Testing the harmonic approximation for a soft Coulomb potential on the line

(a) A particle on the line has H = −d²/dx² + V with V = −4/√(1 + x²) − 2/(1 + x²) (ħ²/2m = 1). E₀ is its lowest energy. Let C be the estimate of E₀ from the harmonic approximation at the minimum of V. Prove or refute the claim E₀ ≥ C.
(b) As in (a), with V = −4/√(1 + x²) − 6/(1 + x²).
(c) As in (a), with V = −4/√(1 + x²) − 16/(1 + x²).

Bounds are rounded outwards (lower ones down, upper ones up), and in the proof C is rounded towards E₀. Gaps and percentages come from the rounded numbers as printed.

(a) The ground state has no node, so work among even states. Put y = 1/√(1 + x²) ∈ (0, 1], so that y′ = −xy³, x² = 1/y² − 1 and V = −4y − 2y².

V is least at x = 0, where V ≈ −6 + 4x², a 1-dimensional oscillator. So C = −6 + 2 = −4.

Take ψ = φ = y², so that ψ′/φ = −2xy². Averaging over the normalized φ², ⟨yⁿ⁺²⟩/⟨yⁿ⟩ = (n + 3)/(n + 4) and ⟨y⟩ = 8/(3π) (a ratio of beta functions), so ⟨y⟩ = 8/(3π), ⟨y²⟩ = 3/4 and ⟨y⁴⟩ = 5/8. Then
  kinetic = ⟨4y² − 4y⁴⟩ = 3 − 5/2 = 1/2
  potential = ⟨−4y − 2y²⟩ = −32/(3π) − 3/2
and E₀ ≤ 1/2 − 3/2 − 32/(3π) = −1 − 32/(3π) < −4.395. That is less than C, so the claim is false.

A valid lower bound. For real W(x), integrating ‖ψ′ + Wψ‖² by parts gives H = A†A + U, with A = d/dx + W and U = V + W′ − W². As A†A ≥ 0, E₀ ≥ inf U, and a number lies under U if the difference can be written with no negative term. With W = axy, U = −a² − 4y + (a² − 2)y² + ay³, and inf U is largest near a = 1.51. For W = 3xy/2,
  W′ = 3y³/2 and W² = 9/4 − 9y²/4
  U = −9/4 − 4y + y²/4 + 3y³/2
  U + 4427/972 = 560/243 − 4y + y²/4 + 3y³/2 = (y − 8/9)²(35/12 + 3y/2) ≥ 0
so E₀ ≥ −4427/972 > −4.555.

So −4.555 ≤ E₀ ≤ −4.395, a gap of 11% of the zero-point energy (1.52). Numerically (uncertified) E₀ ≈ −4.4809. On the same scale the lower bound misses it by 4.9%, and the upper by 5.7%. C = −4 lies above the numerical E₀ by 32% of that scale.

(b) Put y = 1/√(1 + x²) ∈ (0, 1], so that y′ = −xy³, x² = 1/y² − 1 and V = −4y − 6y².

V is least at x = 0, where V ≈ −10 + 8x², a 1-dimensional oscillator. So C = −10 + √8 = 2√2 − 10 > −7.172.

Take ψ = φ = y³, so that ψ′/φ = −3xy². Averaging over the normalized φ², ⟨yⁿ⁺²⟩/⟨yⁿ⟩ = (n + 5)/(n + 6) and ⟨y⟩ = 128/(45π) (a ratio of beta functions), so ⟨y⟩ = 128/(45π), ⟨y²⟩ = 5/6 and ⟨y⁴⟩ = 35/48. Then
  kinetic = ⟨9y² − 9y⁴⟩ = 15/2 − 105/16 = 15/16
  potential = ⟨−4y − 6y²⟩ = −512/(45π) − 5
and E₀ ≤ 15/16 − 5 − 512/(45π) < −7.684. That is less than C, so the claim is false.

A valid lower bound. With W = axy, U = −a² − 4y + (a² − 6)y² + ay³, and inf U is largest near a = 2.26. For W = 9xy/4,
  W′ = 9y³/4 and W² = 81/16 − 81y²/16
  U = −81/16 − 4y − 15y²/16 + 9y³/4
  U + 5981/768 = 2093/768 − 4y − 15y²/16 + 9y³/4 = (y − 11/12)²(51/16 + 9y/4) + (3/64)(1 − y) ≥ 0
so E₀ ≥ −5981/768 > −7.788.

So −7.788 ≤ E₀ ≤ −7.684, a gap of 4.6% of the zero-point energy (2.27). Numerically (uncertified) E₀ ≈ −7.7291. On the same scale the lower bound misses it by 2.6%, and the upper by 2.0%. C ≈ −7.1716 lies above the numerical E₀ by 25% of that scale.

(c) Put y = 1/√(1 + x²) ∈ (0, 1], so that y′ = −xy³, x² = 1/y² − 1 and V = −4y − 16y².

V is least at x = 0, where V ≈ −20 + 18x², a 1-dimensional oscillator. So C = −20 + √18 = 3√2 − 20 > −15.758.

Take ψ = φ = y⁴, so that ψ′/φ = −4xy². Averaging over the normalized φ², ⟨yⁿ⁺²⟩/⟨yⁿ⟩ = (n + 7)/(n + 8) and ⟨y⟩ = 512/(175π) (a ratio of beta functions), so ⟨y⟩ = 512/(175π), ⟨y²⟩ = 7/8 and ⟨y⁴⟩ = 63/80. Then
  kinetic = ⟨16y² − 16y⁴⟩ = 14 − 63/5 = 7/5
  potential = ⟨−4y − 16y²⟩ = −2048/(175π) − 14
and E₀ ≤ 7/5 − 14 − 2048/(175π) < −16.325. That is less than C, so the claim is false.

A valid lower bound. With W = axy, U = −a² − 4y + (a² − 16)y² + ay³, and inf U is largest near a = 3.61. For W = 18xy/5,
  W′ = 18y³/5 and W² = 324/25 − 324y²/25
  U = −324/25 − 4y − 76y²/25 + 18y³/5
  U + 821/50 = 173/50 − 4y − 76y²/25 + 18y³/5 = (y − 19/20)²(19/5 + 18y/5) + (61/2000 − 29y/1000) ≥ 0
so E₀ ≥ −821/50 = −16.42.

So −16.420 ≤ E₀ ≤ −16.325, a gap of 2.6% of the zero-point energy (3.62). Numerically (uncertified) E₀ ≈ −16.3783. On the same scale the lower bound misses it by 1.2%, and the upper by 1.5%. C ≈ −15.7574 lies above the numerical E₀ by 17% of that scale.